XY triangular-lattice fragment of five spins with a staggered mode

With Pauli matrices X, Y, Z, and no cut-off on the quanta, whose energy is the unit,
H = h + a†a + gV(a + a†), g = 0.5,
h = 0.5(X₁ + X₂ + X₃ + X₄ + X₅) + 0.25(X₁X₂ + Y₁Y₂ + X₁X₃ + Y₁Y₃ + X₂X₃ + Y₂Y₃ + X₃X₄ + Y₃Y₄ + X₃X₅ + Y₃Y₅ + X₄X₅ + Y₄Y₅),
V = Z₁ − Z₂ − Z₃ + Z₄ + Z₅.
Enclose the lowest energy E.

Bounds are rounded outwards (lower ones down, upper ones up). Gaps come from the printed numbers.

h has the lowest level −2.203. With |A|² = A†A, dropping |a + gV|² leaves h − 0.25V² ≥ −6.645, where
V² = 5 − 2(Z₁Z₂ + Z₁Z₃ − Z₁Z₄ − Z₁Z₅ − Z₂Z₃ + Z₂Z₄ + Z₂Z₅ + Z₃Z₄ + Z₃Z₅ − Z₄Z₅).
The bound ignores the commutators
C = [h, V] = −i(Y₁ − Y₂ − Y₃ + Y₄ + Y₅) + i(X₁Y₂ − Y₁X₂ + X₁Y₃ − Y₁X₃ − X₃Y₄ + Y₃X₄ − X₃Y₅ + Y₃X₅),
D = [V, C] = −2(X₁ + X₂ + X₃ + X₄ + X₅) − 4(X₁X₂ + Y₁Y₂ + X₁X₃ + Y₁Y₃ + X₃X₄ + Y₃Y₄ + X₃X₅ + Y₃Y₅),
C†C = 13 + 4X₁ + 2(X₂ + X₄ + X₅) + 6X₃ − 2(Y₁Y₂ + Z₁Z₂ + Y₁Y₃ + Z₁Z₃ − X₁X₄ − X₁X₅ − X₂X₃ + Y₂Y₄ + Y₂Y₅ + Y₃Y₄ + Z₃Z₄ + Y₃Y₅ + Z₃Z₅ − X₄X₅) + 4(Y₁Y₄ + Y₁Y₅ + Y₂Y₃ + Y₄Y₅) + 4(X₁Y₂Y₃ + Y₁X₃Y₄ + Y₁X₃Y₅ + X₃Y₄Y₅) − 2(Y₁X₂Y₃ + Y₁Y₂X₃ + X₁Y₂Y₄ − Y₁X₂Y₄ + X₁Y₂Y₅ − Y₁X₂Y₅ + X₁Y₃Y₄ + Y₁Y₃X₄ + X₁Y₃Y₅ + Y₁Y₃X₅ + Y₂X₃Y₄ − Y₂Y₃X₄ + Y₂X₃Y₅ − Y₂Y₃X₅ + Y₃X₄Y₅ + Y₃Y₄X₅) − 2(X₁Y₂X₃Y₄ − X₁Y₂Y₃X₄ − Y₁X₂X₃Y₄ + Y₁X₂Y₃X₄ + X₁Y₂X₃Y₅ − X₁Y₂Y₃X₅ − Y₁X₂X₃Y₅ + Y₁X₂Y₃X₅).

Eigenstates have ⟨[H, Va]⟩ = ⟨(C − V)a − gV²⟩ = 0. Adding cg times this and its adjoint turns the square into |a + g(1 − c)V − gcC|², and leaves h − g²[(1 + c²)V² − c(1 − c)D + c²C†C]. Its lowest level, a lower bound on E for any c, is at least −6.618 at c = 0.02, −6.608 at 0.03, −6.598 at 0.05, −6.629 at 0.1 and −6.735 at 0.15 (near the best of eleven values tried, 10 ms in all). For c = 0.05 the operator is
h − 0.250625V² + 0.011875D − 0.000625C†C.

The adiabatic bound works with the coordinate q = (a + a†)/2 instead. The zero-point energy of an oscillator of frequency κ gives a†a ≥ (1 − κ²)q² − (1 − κ)/2, and what is left can be minimized at each q. The lowest level of h + qV is concave in q, so it lies above its chords, and its slope is at most 5 in size. At q = 0, ±0.4, …, ±3.2 it is at least −2.203, −3.022, −4.681, −6.518, −8.419, −10.352, −12.304, −14.267, −16.238. With κ = 0.05 the worst piece is −0.526 − 4.9075q + 0.9975q² − 0.475, at q ≈ 2.460, so E ≥ −7.037. A finer and wider grid gives −7.036 at κ = 0.05, and a coherent state at q = 2.4 gives E ≤ −6.543.

Ritz gives −3.034 with 1 quantum, −3.948 with 2, −5.194 with 4, −6.256 with 8 and −6.5522 with 16. From below, E ≥ x if every 32×32 pivot Fₙ = h + n − x − (n + 1)g²VFₙ₊₁⁻¹V is positive, where a completed square shows Fₙ ≥ n/2 for large n. With that and Ritz at 45 quanta, E is in [−6.5535759, −6.5535758] (0.1 s). Relative to the shift from h's level (≈ 4.35) the gaps are 2.1% (square), 1.0% (commutator) and 11% (adiabatic).

uncertified means | h | V² | D | C†C
lowest level at c = 0 | −0.70 | 23.76 | 6.62 | 16.24
at c = 0.05 | −0.64 | 23.99 | 5.50 | 16.37
Ritz state, with ⟨a†a⟩ ≈ 6.0 | −0.56 | 24.19 | 4.30 | 18.99

As g varies, with the lower bounds on the left:
g | square | commutator (c) | adiabatic (κ) | E | coherent state
0.125 | −2.308 | −2.278 (0.25) | −2.303 (0.8) | [−2.252, −2.251] | −2.202
0.25 | −2.759 | −2.669 (0.2) | −2.845 (0.2) | [−2.544, −2.543] | −2.402
0.375 | −4.134 | −4.082 (0.1) | −4.468 (0.1) | [−4.006, −4.005] | −3.985
0.5 | −6.645 | −6.598 (0.05) | −7.036 (0.05) | [−6.554, −6.553] | −6.543
0.75 | −14.260 | −14.234 (0.03) | −14.707 (0) | [−14.209, −14.208] | −14.205
1 | −25.115 | −25.100 (0.02) | −25.584 (0) | [−25.085, −25.084] | −25.083